Power iteration with two-sided bounds for two bosons and an impurity on a triangle

The bonds ⟨ij⟩ are 1–2, 1–3, 2–3. Two bosons hop with amplitude −t and an impurity with −t′. Two bosons on one site have energy U, and each boson on the impurity's site adds V. Enclose the lowest eigenvalue E₀ for
  (a) t = 1; t′ = 4; U = 2; V = 6
  (b) t = 3; t′ = 4; U = 4; V = 6
  (c) t = 2; t′ = 1; U = 3; V = 6
  (d) t = 1; t′ = 1; U = 8; V = 1

Bounds are rounded outwards (lower ones down, upper ones up). Percentages come from the rounded numbers as printed.

(a) Let ψ depend on the particles' sites, in the order named. No off-diagonal element is positive, so by Perron–Frobenius some ground state is nonnegative and has every symmetry. Up to the site permutations (1 2 3) and (1 2), and exchanging the bosons, the amplitudes (with their weights) are ψ₁ on [1,1,1] (3), ψ₂ on [1,1,2] (6), ψ₃ on [1,2,1] (12), ψ₄ on [1,2,3] (6). The weight w counts the configurations that share an amplitude. H is symmetric for the squared norm Σ wψ², and ⟨H⟩ = Σ wψ(Hψ)/Σ wψ². On the amplitudes, H acts as
  (Hψ)₁ = 14ψ₁ − 8ψ₂ − 4ψ₃
  (Hψ)₂ = −4ψ₁ − 2ψ₂ − 2ψ₃ − 2ψ₄
  (Hψ)₃ = −ψ₁ − ψ₂ + ψ₃ − 5ψ₄
  (Hψ)₄ = −2ψ₂ − 10ψ₃

For any positive ψ, E₀ lies between the least and the greatest ratio Hψ/ψ (Collatz–Wielandt), taken entry by entry. A well-chosen constant minus H amplifies the ground state. Apply 12 − H repeatedly, removing common factors. Each row gives valid bounds, rounded outwards, with the first entry that sets each, and the best are kept:
ψ | Hψ | least ratio | greatest ratio
(1, 1, 1, 1) | (2, −10, −6, −12) | −12.0000 (ψ₄) | 2.0000 (ψ₁)
(5, 11, 9, 12) | (−54, −84, −67, −112) | −10.8000 (ψ₁) | −7.4444 (ψ₃)
(114, 216, 175, 256) | (−832, −1750, −1435, −2182) | −8.5235 (ψ₄) | −7.2982 (ψ₁)
The last ψ has ⟨H⟩ = −8917596/1079640 ≤ −8.2597.

Hence −8.5235 ≤ E₀ ≤ −8.2597, a gap of 3.2% of the trial energy's depth below the best unsymmetrized configuration (at 0). Numerically (uncertified) E₀ ≈ −8.2662, so the lower bound has 98% of the slack.

(b) Now
  (Hψ)₁ = 16ψ₁ − 8ψ₂ − 12ψ₃
  (Hψ)₂ = −4ψ₁ − 6ψ₃ − 6ψ₄
  (Hψ)₃ = −3ψ₁ − 3ψ₂ − ψ₃ − 7ψ₄
  (Hψ)₄ = −6ψ₂ − 14ψ₃

Apply 14 − H repeatedly:
ψ | Hψ | least ratio | greatest ratio
(1, 1, 1, 1) | (−4, −16, −14, −20) | −20.0000 (ψ₄) | −4.0000 (ψ₁)
(9, 15, 14, 17) | (−144, −222, −205, −286) | −16.8236 (ψ₄) | −14.6428 (ψ₃)
(270, 432, 401, 524) | (−3948, −6630, −6175, −8206) | −15.6604 (ψ₄) | −14.6222 (ψ₁)
The last ψ has ⟨H⟩ = −75896604/4915512 ≤ −15.4402.

Hence −15.6604 ≤ E₀ ≤ −15.4402, a gap of 1.4% of the trial energy's depth below the best unsymmetrized configuration (at 0). Numerically E₀ ≈ −15.4423, so the lower bound has over 99% of the slack.

(c) Now
  (Hψ)₁ = 15ψ₁ − 2ψ₂ − 8ψ₃
  (Hψ)₂ = −ψ₁ + 2ψ₂ − 4ψ₃ − 4ψ₄
  (Hψ)₃ = −2ψ₁ − 2ψ₂ + 3ψ₃ − 3ψ₄
  (Hψ)₄ = −4ψ₂ − 6ψ₃

Apply 12 − H repeatedly:
ψ | Hψ | least ratio | greatest ratio
(1, 1, 1, 1) | (5, −7, −4, −10) | −10.0000 (ψ₄) | 5.0000 (ψ₁)
(7, 19, 16, 22) | (−61, −121, −70, −172) | −8.7143 (ψ₁) | −4.3750 (ψ₃)
(145, 349, 262, 436) | (−619, −2239, −1510, −2968) | −6.8074 (ψ₄) | −4.2689 (ψ₁)
The last ψ has ⟨H⟩ = −17469459/2758185 ≤ −6.3336.

Hence −6.8074 ≤ E₀ ≤ −6.3336, a gap of 7.5% of the trial energy's depth below the best unsymmetrized configuration (at 0). Numerically E₀ ≈ −6.3578, so the lower bound has 95% of the slack.

(d) Now
  (Hψ)₁ = 10ψ₁ − 2ψ₂ − 4ψ₃
  (Hψ)₂ = −ψ₁ + 7ψ₂ − 2ψ₃ − 2ψ₄
  (Hψ)₃ = −ψ₁ − ψ₂ − ψ₃ − 2ψ₄
  (Hψ)₄ = −2ψ₂ − 4ψ₃

Apply 8 − H repeatedly:
ψ | Hψ | least ratio | greatest ratio
(1, 1, 1, 1) | (4, 2, −5, −6) | −6.0000 (ψ₄) | 4.0000 (ψ₁)
(4, 6, 13, 14) | (−24, −16, −51, −64) | −6.0000 (ψ₁) | −2.6666 (ψ₂)
(56, 64, 155, 176) | (−188, −270, −627, −748) | −4.2500 (ψ₄) | −3.3571 (ψ₁)
The last ψ has ⟨H⟩ = (−31584 − 103680 − 1166220 − 789888)/(9408 + 24576 + 288300 + 185856) ≤ −4.1157.

Hence −4.25 ≤ E₀ ≤ −4.1157, a gap of 3.3% of the trial energy's depth below the best unsymmetrized configuration (at 0). Numerically E₀ ≈ −4.1183, so the lower bound has 98% of the slack.